Ground-state bootstrap of two coupled Kerr oscillators with three-photon driving

Bosonic modes a and b have, with no cut-off on the number of quanta,
  H = a†²a² − a†a − (a†³ + a³) + b†²b² − 4b†b + 2a†b†ab + 0.5(a†b + b†a).
Bound its lowest eigenvalue E₀ on both sides.

Bounds, including derived ones, are rounded outwards (lower ones down, upper ones up). Widths and growth factors come from the printed numbers, and keep two significant digits.

H conserves a†a + b†b modulo 3. Means are taken in a ground state, averaged over all phase rotations that fix H and complex conjugation, so they are real. The equations of motion are
  [a, H] = 2a†a² + 2b†ab − 3a†² − a + 0.5b
  [b, H] = 2a†ab + 2b†b² + 0.5a − 4b
Stationarity, ⟨[O, H]⟩ = 0, gives
  O = a†b: 3⟨a²b⟩ + 0.5⟨a†a⟩ − 3⟨b†a⟩ − 0.5⟨b†b⟩ = 0
  O = a³: 6⟨a†a⁴⟩ + 6⟨b†a³b⟩ − 9⟨a†²a²⟩ + 3⟨a³⟩ + 1.5⟨a²b⟩ − 18⟨a†a⟩ − 6 = 0
No operator lowers the ground energy, so ⟨O†[H, O]⟩ ≥ 0:
  O = a: −2⟨a†²a²⟩ − 2⟨a†b†ab⟩ + 3⟨a³⟩ + ⟨a†a⟩ − 0.5⟨b†a⟩ ≥ 0
  O = a†: 2⟨a†²a²⟩ + 2⟨a†b†ab⟩ − 3⟨a³⟩ + 3⟨a†a⟩ + 0.5⟨b†a⟩ + 2⟨b†b⟩ − 1 ≥ 0
  O = b: −2⟨a†b†ab⟩ − 2⟨b†²b²⟩ − 0.5⟨b†a⟩ + 4⟨b†b⟩ ≥ 0
  O = b†: 2⟨a†b†ab⟩ + 2⟨b†²b²⟩ + 2⟨a†a⟩ + 0.5⟨b†a⟩ − 4 ≥ 0
  O = a†a: 9⟨a³⟩ − 0.5⟨b†a⟩ ≥ 0
  O = a†b: −3⟨b†a³b⟩ − 0.5⟨a†b†a²⟩ + 3⟨a†b†ab⟩ + 0.5⟨b†²ab⟩ − 0.5⟨b†a⟩ + 3⟨b†b⟩ ≥ 0

For a short certificate, H equals −8.2 + Σ v†Gv, where the positive pivots of G's Gaussian elimination show that it is a sum of squares:
  v = (b†b, a†b, a†a, 1), G = [0.954, −0.182, 0.52335, −2.50695; −0.182, 0.0393, −0.099, 0.479; 0.52335, −0.099, 0.289, −1.3795; −2.50695, 0.479, −1.3795, 6.7094], pivots ≈ 0.95, 0.0046, 0.0017, 0.11
    v†Gv = 0.289a†²a² − 0.099(a†²ab + a†b†a²) + 1.086a†b†ab − 0.182(a†b†b² + b†²ab) + 0.954b†²b² − 2.47a†a + 0.38(a†b + b†a) − 4.0206b†b + 6.7094
  v = (b², ab, a², b†, a†), G = [0.046, 0.182, 0, 0, 0.0462; 0.182, 0.914, 0.099, −0.0462, 0.091; 0, 0.099, 0.711, −0.091, −1; 0, −0.0462, −0.091, 0.0206, 0.12; 0.0462, 0.091, −1, 0.12, 1.47], pivots ≈ 0.046, 0.19, 0.66, 0.0027, 0.0044
    v†Gv = 0.711a†²a² + 0.099(a†²ab + a†b†a²) + 0.914a†b†ab + 0.182(a†b†b² + b†²ab) + 0.046b†²b² − (a†³ + a³) + 1.47a†a + 0.12(a†b + b†a) + 0.0206b†b + 1.4906
So E₀ ≥ −8.2.

By themselves, squares O†O with O above degree 2 add nothing, since their leading terms can't cancel. They count in the rows that impose both ⟨O†O⟩ ≥ 0 and ⟨O†[H, O]⟩ ≥ 0. The table has the least and greatest ⟨H⟩ that the constraints allow, for all O up to a degree, from exactly checked semidefinite duals. The width between them is relative to 2.12, the best upper bound's gain over the best coherent state, whose energy is about −4.741.

constraints | free moments | lower | upper | width | seconds
squares only | 13 | −8.05 | none | — | 0.08
both, degree 2 | 19 | −8.05 | −2.64 | 2.6 | 0.2
both, degree 3 | 44 | −7.07 | −5.48 | 0.75 | 0.5
both, degree 4 | 81 | −6.85871 | −6.51 | 0.16 | 3
both, degree 5 | 128 | −6.85838787 | −6.85838727 | 2.8×10⁻⁷ | 24

A trial state with 30 oscillator states a mode gives E₀ ≤ −6.85838786. With constraints left out at degree 4, each bound's distance from the opposite end of the best interval, [−6.85838787, −6.85838786], grows by the factor in brackets:

restriction | lower | upper
O above degree 2 only annihilates | −7.66 (×2500) | −2.80 (×12)
O above degree 2 has at most one creation operator | −7.25 (×1200) | −5.41 (×4.2)
no O above degree 2 mixes modes | −7.61 (×2300) | −3.37 (×10)
⟨O†[H, O]⟩ ≥ 0 only to degree 3, stationarity kept | −6.8602 (×5.6) | −6.25 (×1.7)
⟨O†O⟩ only to degree 3 | −7.05 (×590) | −6.11 (×2.1)

With ⟨H⟩ at most the trial state's energy, the constraints bound other means, beside uncertified values.

mean of | certified at degree 4 | an optimum with squares only
a†a | [0.5347, 0.5420] | 1.83
b†b | [1.734, 1.747] | 1.48
a†²a² | [1.193, 1.213] | 5.59
a†b + b†a | [−1.4755, −1.4682] | −1.56
a†b†ab | [0.5429, 0.5476] | 0.33

The best coherent state, rounded to a = −0.9 + 1.5i and b = 0.2 − 0.3i, gives E₀ ≤ −4.725. On the Fock states |0, 2⟩, |1, 1⟩, |2, 0⟩, |3, 2⟩, |4, 1⟩,
  H = [−6, 0.5√2, 0, −√6, 0; 0.5√2, −3, 0.5√2, 0, −2√6; 0, 0.5√2, 0, 0, 0; −√6, 0, 0, 9, √2; 0, −2√6, 0, √2, 12],
and the vector (1, −0.34, 0.04, 0.17, −0.1) gives E₀ ≤ −6.64. The ratio ⟨a†²a²⟩/⟨a†a⟩² is in [4.06, 4.25], so the quanta are bunched. The covariance of a†a and b†b is negative, in [−0.404, −0.379].